Boundary terms in a cluster bound for the pair-hopping model on a chain with 8-rings and five sites per cell at n = 1/2

Spin-½ electrons move on an infinite one-dimensional lattice with sites A, B, C, D and E in each cell. Each cell's bonds, with the far end's cell offset in brackets, are of four types:
  α: A–E, B–D
  β: B–C, C–E
  γ: A–D(1)
  δ: B–E(1)
Coordination numbers are 2 for A, C and D, and 3 for B and E.

  H = Σ_bonds [−t T_ij − W P_ij],

with T_ij = Σ_σ (c†_iσ c_jσ + h.c.), n_i = n_i↑ + n_i↓ and P_ij = c†_i↑ c†_i↓ c_j↓ c_j↑ + h.c. Here t = 1 and W = 0.5. There are n = 1/2 electrons per site, or 5/2 per cell, and e is the ground-state energy per site.

Take the clusters I = A0 C0 E0 D1 and II = B0 C0 E0 E1, with sites numbered 1 to 4 in that order. Sites are named by position, so B1 is site B of cell 1. Which equalities between the means of equivalent operators raise their lower bound on e most, starting from equal weights?

Bounds are rounded outwards (lower ones down, upper ones up), and a tiny safety margin can shift even round values. Gaps and percentages come from the printed numbers.

Averaging a ground state over the lattice's symmetries keeps its energy and gives equivalent terms equal means. The equivalent sites are A ~ D and B ~ E. So if a cluster operator h has the same total coefficient, for each type of term, as one cell of H − μ Σ n_i, then 5e − 2.5μ = ⟨h⟩, which is at least the lowest level λ of h over all sectors of particle number and Sᶻ. Each bound has its own best μ, and a cluster's means refer to a mixture of the lowest states of h with the right density. Cluster I has the bonds α 13, β 23, γ 14. Cluster II has the bonds β 12 23, δ 14. Equal weights on all their symmetric copies give
  h on I = −2 T_13 − (2/3) T_23 − T_14 − P_13 − (1/3) P_23 − 0.5 P_14 − μ[(n_1 + n_4) + 0.5(n_2 + n_3)],
  h on II = −(2/3)(T_12 + T_23) − T_14 − (1/3)(P_12 + P_23) − 0.5 P_14 − μ[0.5(n_1 + n_2 + n_3 + n_4)],
and, adding the two λ, e ≥ −1.5759 at μ ≈ −1.24. The largest sector has 36 states. Some of the means that should agree are (uncertified)
  T_23 in I 0.572, T_12 in II 1.191, T_23 in II 0.456;
  P_23 in I 0.085, P_12 in II 0.247, P_23 in II 0.063;
  n_1 in I 0.823, n_4 in I 0.102;
  n_3 in I 0.989, n_1 in II 0.909, n_3 in II 0.131, n_4 in II 0.593;
  n_2 in I 0.086, n_2 in II 0.442.

Upper bounds come from trial states. Uncorrelated sites, filled at random, have energy 0. A BCS state (on-site pair amplitudes up to 0.05) gives e ≤ −1.0488. Matrix-product states of bond dimension 16, 40 and 100 give e ≤ −1.0186, −1.0424 and −1.0522. A gap is the distance from a lower bound to −1.0522, relative to the energy 1.0522 gained over the uncorrelated sites.

If operators F and G are equivalent in the lattice, a multiple of F − G may be added to h, and the best one forces ⟨F⟩ = ⟨G⟩. We write X_ij = Σ_σ (c†_iσ c_jσ + h.c.) n_i,−σ and Y_ij = Σ_σ (c†_iσ c_jσ + h.c.)(n_i,−σ − n_j,−σ)². For the five types of operator whose means disagree most, among simple ones on up to three orbitals, imposing just the most violated relation gives
  n_3 in I − n_3 in II, with mean 0.858: e ≥ −1.4640;
  T_12 in II − T_23 in II, with mean 0.735: e ≥ −1.5443;
  n_1 in I − n_4 in I, with mean 0.721: e ≥ −1.4411;
  Y_12 in II − Y_23 in II, with mean 0.615: e ≥ −1.5548;
  X_12 in II − X_32 in II, with mean 0.471: e ≥ −1.5478.
Each step below makes such trials and keeps the best, reoptimizing all coefficients. An arrow is a translation, and ~ another symmetry.
step | F | G | their sites | ⟨F⟩, ⟨G⟩ before | both after | lower bound | its rise as a share of the starting gap
1 | n_1 in I | n_4 in I | A0 ~ D1 | 0.823, 0.102 | 0.481 | −1.4411 | 26%
2 | n_3 in I | n_3 in II | E0 → E0 | 0.941, 0.098 | 0.769 | −1.3430 | 19%
3 | n_3 in I | n_4 in II | E0 → E1 | 0.769, 0.216 | 0.591 | −1.3192 | 4.5%
4 | n_2 in II | n_2 in I | C0 → C0 | 0.463, 0.194 | 0.355 | −1.3104 | 1.7%
5 | n_1 in II | n_3 in II | B0 ~ E0 | 0.691, 0.605 | 0.623 | −1.3094 | 0.2%
6 | X_32 in II | X_12 in II | E0 C0 ~ B0 C0 | 0.381, 0.280 | 0.296 | −1.3073 | 0.4%
7 | Y_23 in I | Y_12 in II | C0 E0 ~ B0 C0 | 0.546, 0.469 | 0.493 | −1.3061 | 0.2%
8 | T_23 in I | T_23 in II | C0 E0 → C0 E0 | 0.894, 0.844 | 0.863 | −1.3052 | 0.2%
9 | n_1 n_2 in II | n_2 n_3 in I | B0 C0 ~ C0 E0 | 0.108, 0.078 | 0.092 | −1.3033 | 0.4%
10 | X_32 in II | X_32 in I | E0 C0 → E0 C0 | 0.280, 0.273 | 0.276 | −1.3032 | 0.02%
11 | X_41 in I | X_14 in I | D1 A0 ~ A0 D1 | 0.292, 0.282 | 0.284 | −1.3031 | 0.02%

Steps 6, 7, 9, 10 and 11 bring in operators that h did not contain. Rounded to three decimals, the final certificate, at μ = −2.262, adds to h
  1.283(n_1 in I − n_4 in I) + 0.679(n_3 in I − n_3 in II) + 0.478(n_3 in I − n_4 in II) + 0.828(n_2 in II − n_2 in I) + 0.255(n_1 in II − n_3 in II) + 0.065(X_32 in II − X_12 in II) + 0.284(Y_23 in I − Y_12 in II) + 0.338(T_23 in I − T_23 in II) + 0.442(n_1 n_2 in II − n_2 n_3 in I) + 0.154(X_32 in II − X_32 in I) + 0.109(X_41 in I − X_14 in I).
With 0, 1, 2, … electrons the lowest levels are about 0.000, 0.08, 0.0001, 0.046, 0.00006, 1.12, 2.19, 7.52, 12.46 on I; 0.00, −0.37, −0.860, −0.860, −0.825, 1.03, 2.53, 6.58, 10.16 on II. The proved minima give e ≥ [−0.0001 − 0.8604 − 2.262 × 2.5]/5 = −1.3031.

Optimizing the weights of H's terms imposes 9 relations and gives −1.3037. Whole families, with d_i = n_i↑ n_i↓, S_i the spin at i, S_ij = ½ c†_i σ c_j + h.c. (σ being the Pauli matrices) and R_kij = c†_k↑ c†_k↓ (c_i↓ c_j↑ + c_j↓ c_i↑) + h.c., add to that:
family | more relations | lower bound | share of that gap closed
+ X_ij | 7 | −1.3027 | 0.4%
+ Y_ij | 2 | −1.3030 | 0.3%
+ n_i n_j | 2 | −1.3030 | 0.3%
+ S_i·S_j | 2 | −1.3030 | 0.3%
+ d_i | 5 | −1.3032 | 0.2%
+ n_i d_j | 7 | −1.3032 | 0.2%
+ R_kij | 1 | −1.3034 | 0.1%
+ n_k T_ij | 1 | −1.3034 | 0.1%
+ S_k·S_ij | 1 | −1.3034 | 0.1%
+ d_k T_ij | 1 | −1.3035 | 0.1%
+ d_i d_j | 2 | −1.3035 | 0.1%
+ the families on up to two orbitals together | 27 | −1.3026 | 0.4%
+ the families on up to three orbitals together | 33 | −1.3026 | 0.4%
The first eight families' largest mismatches at the optimized weights are X_32 in II 0.306 against X_12 in II 0.271; Y_23 in II 0.489 against Y_12 in II 0.445; n_2 n_3 in II 0.104 against n_2 n_3 in I 0.083; S_1·S_2 in II −0.061 against S_2·S_3 in II −0.072; d_3 in II 0.129 against d_3 in I 0.111; n_1 d_3 in II 0.020 against n_3 d_1 in II 0.010; R_123 in II 0.277 against R_312 in II 0.258; n_3 T_12 in II 0.240 against n_1 T_23 in II 0.219.
The families d_k S_i·S_j and n_k S_i·S_j, with two relations in all, gain next to nothing alone and have no row. The last row took <0.1 s from a warm start, and the eleven chosen relations reach 99.8% of its gain over their starting point.

The gap 0.2504 of the best bound splits among the terms of H by the difference of their uncertified means:
term | coefficient per site | mean in the bound | in the best trial state | part of the gap
T_ij on α bonds | −0.4 | 1.073 | 0.866 | 0.083
P_ij on α bonds | −0.2 | 0.197 | 0.136 | 0.012
T_ij on β bonds | −0.4 | 0.850 | 0.742 | 0.043
P_ij on β bonds | −0.2 | 0.137 | 0.106 | 0.006
T_ij on γ bonds | −0.2 | 1.015 | 0.672 | 0.069
P_ij on γ bonds | −0.1 | 0.181 | 0.092 | 0.009
T_ij on δ bonds | −0.2 | 1.121 | 1.000 | 0.024
P_ij on δ bonds | −0.1 | 0.213 | 0.169 | 0.004

Result: −1.3026 ≤ e ≤ −1.0522, a gap of 24%. The lower bound comes from adding the families on up to two orbitals together, by a separate certificate that is not shown.